CO¹³⁺ at a bond length of 0.15 in a magnetic field of 250: finding a lower bound with a short, complete proof

An electron moves around two fixed nuclei on the z axis: A, of charge 8, at z = −0.075, and B, of charge 6, at z = 0.075. Its distances are a from A, b from B and ρ from the axis. A magnetic field of strength 250 is parallel to z. In the symmetric gauge, and with spin left out, it adds 250²/8 times the squared distance from the axis. E is the lowest level with angular momentum 0 about the z axis. In atomic units, without the constant Coulomb energy between A and B,
  H = −∇²/2 + V, with V = −8/a − 6/b + 15625ρ²/2.
A large variational calculation gives a computed E, which guides the searches but is not used in the proofs. The task is to prove a lower bound without a basis set, and to find an upper bound.

Use the prolate spheroidal coordinates λ = 20(a + b)/3 and μ = 20(a − b)/3, and let p = λ² − μ², so that λ ≥ 1, −1 ≤ μ ≤ 1 and V = 5625(1 − μ²)(λ² − 1)/128 − 560λ/(3p) + 80μ/(3p). The lowest state is unique and has no nodes, so it is a function of λ and μ. With Δ = ∇²,
  |∇λ|² = 1600(λ² − 1)/(9p), |∇μ|² = 1600(1 − μ²)/(9p), ∇λ·∇μ = 0, Δλ = 3200λ/(9p), Δμ = −3200μ/(9p).

The local energy of φ = exp(−S) is
  W = Hφ/φ = V + ΔS/2 − |∇S|²/2.
For any state ψ of this form, integration by parts gives ⟨ψ|H − W|ψ⟩ = ∫|∇ψ − ψ∇φ/φ|²/2 ≥ 0, so E ≥ inf W (Barta's inequality). Here S must be finite inside the region. It may have cusps, but no kink across a surface, which would add a delta function to W. To be checked by hand, the proof must be short, so allow at most 20 terms in the numerator of W minus a constant, as one fraction in λ and μ. Limits are for ε → 0⁺. Proved bounds are rounded outwards, the window comes from the printed bounds, and its percentage is rounded up.

A beam search adds simple terms to S one at a time, within that limit, with constants sized from the variational calculation. At each step it keeps up to three forms of S, judged by their gap to the computed E and the length of the numerator, and in all it tries about 70. The steps below retrace the start of the winning form, and show in hindsight that all but the last fall short of the final bound. Each new term is compared with others that are picked afterwards, from those that do clearly worse, or from the best few of those that are too long for the search.

Start with S = αλ + βμ, for which
  W = −800α²(λ² − 1)/(9p) − 800β²(1 − μ²)/(9p) + 5625(1 − μ²)(λ² − 1)/128 + 80(20α − 21)λ/(9p) + 80(3 − 20β)μ/(9p).
A search over simple configurations finds a few that bound inf W from above.
  At λ = 1.5, μ = 1 (on the axis, 0.038 from B), W is W₁ = −800α²/9 + 640α/3 − 1280β/9 − 608/3.
  At λ = 1.5, μ = −1 (on the axis, 0.038 from A), W is W₂ = −800α²/9 + 640α/3 + 1280β/9 − 736/3.
So inf W ≤ W₁/2 + W₂/2 = −800α²/9 + 640α/3 − 224 = −96 − 32(5α − 6)²/9. Whatever the coefficients, that is at most −96.

Some candidates for a term γf, with all the coefficients optimized (computed):
  f | terms in the numerator | best γ | inf W
  λμ² | 13 | −0.17 | −53
  1/(3 − μ) | 30 | −4.0 | −74
  (1 − μ²)(λ² − 1) | 15 | 0.19 | −35
  μ²(1 − μ²)(λ² − 1) | 26 | 0.12 | −68
  λμ⁴ | 16 | −0.11 | −67
Another candidate within the limit, λ²(1 − μ²), does better at this step. But the winning form has f = (1 − μ²)(λ² − 1), for which Δf = 6400/9, so that S = αλ + βμ + γ(1 − μ²)(λ² − 1).
The winning form has two more terms, λ²(1 − μ²) and (1 − μ²)(λ² − 1)/(1 + λ), which raise inf W to about −13.1 (computed). But no short proof is found beyond this step, so stop here.
This step's optimum has α ≈ 1.05, β ≈ 0.150 and γ ≈ 0.189. To leave room to round the coefficients, aim for E ≥ −40. The best bound proved along the way is E ≥ −23, with S = 17λ/20 + μ/4 + (1 − μ²)(λ² − 1)/20 + 3λ²(1 − μ²)/20, but its proof is not short enough to check by hand.

Round the coefficients to fractions one at a time, optimizing the rest again. Repeat with larger denominators, and keep the shortest proof found. With S = 21λ/20 + 3μ/20 + 3(1 − μ²)(λ² − 1)/16,
  ∂S/∂λ = 21/20 + 3λ(1 − μ²)/8
  ∂S/∂μ = 3/20 − 3μ(λ² − 1)/8
  ΔS = 80(14λ − 2μ + 5λ² − 5μ²)/(3p)
Multiply W + 40 by D = 384(λ² − μ²), which is positive, one part at a time:
  D(V + 40) = −71680λ + 10240μ − 1515λ² + 1515μ² + 16875λ⁴ − 16875μ⁴ − 16875λ⁴μ² + 16875λ²μ⁴
  DΔS/2 = 71680λ − 10240μ + 25600λ² − 25600μ²
  D|∇S|²/2 = 192(14 + 5λ − 5λμ²)²(λ² − 1) + 192(1 − μ²)(2 + 5μ − 5λ²μ)²
    = −36864 − 26880λ + 3840μ + 32832λ² + 4032μ² + 26880λ³ − 3840λ²μ + 26880λμ² − 3840μ³ + 4800λ⁴ − 4800μ⁴ − 26880λ³μ² + 3840λ²μ³ − 4800λ⁴μ² + 4800λ²μ⁴
  N = D(W + 40) = 36864 + 26880λ − 3840μ − 8747λ² − 28117μ² − 26880λ³ + 3840λ²μ − 26880λμ² + 3840μ³ + 12075λ⁴ − 12075μ⁴ + 26880λ³μ² − 3840λ²μ³ − 12075λ⁴μ² + 12075λ²μ⁴
Put λ = 1 + w and μ = 1 − 2v, with 0 ≤ v ≤ 1 and w ≥ 0. Then
  N = 160768v + 6656w − 160768v² − 184320vw + 3328w² + 509280v²w − 114000vw² − 711360v³w + 276480v²w² + 85680vw³ + 386400v⁴w − 355680v³w² − 85680v²w³ + 48300vw⁴ + 193200v⁴w² − 48300v²w⁴
    = 16v(1 − v)(1 − w)²(7875 + 5119w) + 4w(19 + 1250v² + 750v²w)(6 − 7v)² + 34768v(1 − v)(1 − w²)² + 4vw(1 − v)(2140v³ + 3383w³ + 2820v³w + 944v³w²) + 8w(1 − v)²(490 + 416w + 18745v² + 1070v³ + 7185v²w + 472vw² + 1410v³w + 472v²w² + 472v³w²) + 1580v²w + 328v²w²
In the final forms, every term is a product of squares and of factors that are nonnegative in the allowed ranges, so W ≥ −40 everywhere, and E ≥ −40.

For an upper bound, try ψ = P exp(−S), with S = αλ and P a polynomial. With the parameters optimized (computed), a constant polynomial gives 6.7. Add up to three more terms, one at a time, for as long as each closes at least 5% of the gap to the computed E and leaves the working short.
For the first of them, 11 candidates are tried. The best, and a few of those that do clearly worse, would give:
  λμ²: 1.8
  μ²: 4.5
  (1 − μ²)(λ² − 1): 1.0
  λ³: 3.1
  λ²μ²: 0.5
Keep λ²μ².
The other 10 are tried for the next term, and are listed in the same way:
  μ²: −0.4
  λμ: −0.7
  μ⁴: 0.2
  λ³: −1.7
Keep λ³.
The other nine are tried for the next term, and are listed in the same way:
  λμ: −2.7
  μ: −2.8
  μ⁴: −1.8
  μ³: −2.3
Keep μ.

Take S = 7λ/5 and P = 51 + 10λ²μ² − λ³ − 11μ. By the variational principle E ≤ ⟨WP² + |∇P|²/2⟩/⟨P²⟩, where ⟨X⟩ is the mean of X with weight exp(−2S). Here
  W = V + ΔS/2 − |∇S|²/2 = 1568/(9p) − 5625/128 + 560λ/(9p) + 80μ/(3p) − 1568λ²/(9p) + 5625λ²/128 + 5625μ²/128 − 5625λ²μ²/128
  P² = 2601 − 1122μ + 121μ² − 102λ³ + 22λ³μ + 1020λ²μ² − 220λ²μ³ + λ⁶ − 20λ⁵μ² + 100λ⁴μ⁴
  |∇P|²/2 = 800(121 − 121μ² − 440λ²μ − 9λ⁴ + 120λ³μ² + 440λ²μ³ + 9λ⁶ + 400λ⁴μ² − 400λ²μ⁴ − 120λ⁵μ²)/(9p)
The volume element is proportional to λ² − μ², with μ from −1 to 1 and λ from 1 to ∞. Every integrand is then a polynomial times exp(−kλ), and the integrals Aₙ of λⁿ exp(−kλ) obey Aₙ = A₀ + nAₙ₋₁/k.
With the exact means, ⟨P²⟩ ≈ 3042 and ⟨WP² + |∇P|²/2⟩ ≈ −8284, which proves E ≤ −2.7.

Together, −40 ≤ E ≤ −2.7, a window of 37.3. The continuum starts at 125, so the state is bound, and the window is at most 30% of its binding energy.